A donor in a prolate valley

The masses along x, y and z are 1, 1 and 2. In effective atomic units H = ½p_x² + ½p_y² + 0.25p_z² − 1/r. Enclose E, the third level with L_z = m = 1 and even parity under z → −z, in the 3D continuum.

Bounds are rounded outwards (lower ones down, upper ones up). Gaps and percentages come from the printed numbers.

Lowering every inverse mass to 0.5 leaves a Coulomb level with n = 4, so E ≥ −1/(2·0.5·4²) ≥ −0.06250.

To prove E ≥ ε, show that H − ε has at most two negative eigenvalues. For a share t of the kinetic energy, write H − ε = [t(p² + λ²)/2 − 1/r] + W. The bracket is diagonal in the Sturmians, which are Coulomb functions with the common exponent λ and ⟨1/r⟩ = 1. Its entries are tλn − 1, with n = radial nodes + ℓ + 1, so only the first few are negative. W is a sum of squares ‖Xψ‖². Projecting each Xψ on a few Sturmians can only lower it, and leaves a finite matrix (Bazley–Fox).

Take t = 0.5, λ = 0.42 and ε = −0.04411, so that W = 0.25(p_x² + p_y²) + 0.00001. Drop the last term, which is positive. Let c₁ to c₉ be ψ's coefficients on (nℓ) = 2p, 3p, 4p, 4f, 5p, 5f, 6p, 6f, 6h. The bracket is nonnegative on all others, and on these it gives
  −0.58c₁² − 0.37c₂² − 0.16c₃² − 0.16c₄² + 0.05c₅² + 0.05c₆² + 0.26c₇² + 0.26c₈² + 0.26c₉².
Projected on n ≤ 5, the term in p_x² + p_y² adds
  0.1663(c₁ + (9/19)c₂ − (2√10/95)c₃ + 0.3727c₄ − (√5/19)c₅ + (4√30/133)c₆ − (√35/95)c₇ + 0.06989c₈)²
  + 0.1989(c₂ + (√10/6)c₃ − (√15/126)c₄ − (√5/9)c₅ + (4√30/63)c₆ − (√35/45)c₇ + (4√15/105)c₈)²
  + 0.2100(c₃ − (√6/42)c₄ + (4√2/15)c₅ − (2√3/105)c₆ − (√14/15)c₇ + (4√6/35)c₈)²
  + 0.1860(c₄ + (5√2/62)c₆ − (7/62)c₈ + (5√14/31)c₉)²
  + 0.1568(c₅ − (√6/28)c₆ + (2√7/7)c₇ − (3√3/28)c₈)²
  + 0.07258(c₆ + (√2/3)c₈ − (√7/15)c₉)²
  + 0.05250(c₇)²
  + 0.05250(c₈)²
  + 0.05250(c₉)².
The sum has the diagonal −0.414, −0.134, 0.106, 0.0500, 0.251, 0.155, 0.419, 0.358, 0.382. Eliminating c₉ down to c₁ gives the pivots 0.382, 0.357, 0.414, 0.149, 0.218, 0.0096, 0.018, −0.817, −0.898. With only two negative pivots, E ≥ −0.04411.

Now every square is projected on n ≤ N + 1 and ℓ ≤ max ℓ + 1. The upper bound is Rayleigh–Ritz's on n ≤ N, with its own λ, and both are checked in interval arithmetic.
N | max ℓ | functions | λ | t | lower | upper | gap/binding | seconds, given λ
4 | 3 | 4 | 0.4 | 0.5 | −0.0433 | −0.0402 | 0.074 | 0.08
6 | 5 | 9 | 0.4 | 0.49 | −0.042083 | −0.04187 | 0.0051 | 0.08
8 | 7 | 16 | 0.5 | 0.33 | −0.042013 | −0.0419939 | 4.5e-4 | 0.08
11 | 10 | 30 | 0.6 | 0.23 | −0.0420012 | −0.04199941 | 4.3e-5 | 0.09
15 | 11 | 54 | 0.6 | 0.23 | −0.04199993 | −0.041999653 | 6.6e-6 | 0.09
21 | 13 | 98 | 0.8 | 0.13 | −0.041999684 | −0.041999664 | 4.8e-7 | 0.1
The binding energy obeys 0.041999664 ≤ −E ≤ 0.041999684, and relative gaps use its lower end. The earlier lower bounds fall short of the best upper one by 49% (heaviest mass) and 5.0% (the worked projection).

At N = 11 and ε = −0.0420012, W = 0.385(p_x² + p_y²) + 0.135p_z² + 0.0006012. Without the term in p_x² + p_y², the bound is −0.120; without p_z², the bound is −0.054.

Keeping only the lowest angular momenta, at N = 11 and the same λ, with t searched afresh:
max ℓ | its weight in ψ at N = 21 (uncertified) | lower | upper
1 | 0.0142 | −0.058 | −0.0347
3 | 0.9335 | −0.0446 | −0.0404
5 | 0.0506 | −0.042077 | −0.041917
7 | 0.0016 | −0.0420031 | −0.0419966

The best Ritz function's moments (uncertified) are ⟨1/r⟩ ≈ 0.0840, ⟨x² + y²⟩ ≈ 132, ⟨z²⟩ ≈ 74.8, ⟨p_x² + p_y²⟩ ≈ 0.0526 and ⟨p_z²⟩ ≈ 0.0629.

Other levels, bounded the same way:
sector | level | lower | upper | level − E ≥ | ≤
m = 0, even in z | 1 | −0.620761 | −0.620710 | −0.578762 | −0.578710
m = 0, odd in z | 1 | −0.185558 | −0.185557 | −0.143559 | −0.143557
m = 1, odd in z | 1 | −0.073083 | −0.073079 | −0.031084 | −0.031079
m = 1, even in z | 1 | −0.141712 | −0.141700 | −0.099713 | −0.099700

Varying the mass along z:
mass along z | binding at least | at most
0.6 | 0.028373 | 0.028376
1.4 | 0.036386 | 0.036387
2 | 0.041999 | 0.042000
2.8 | 0.047194 | 0.047196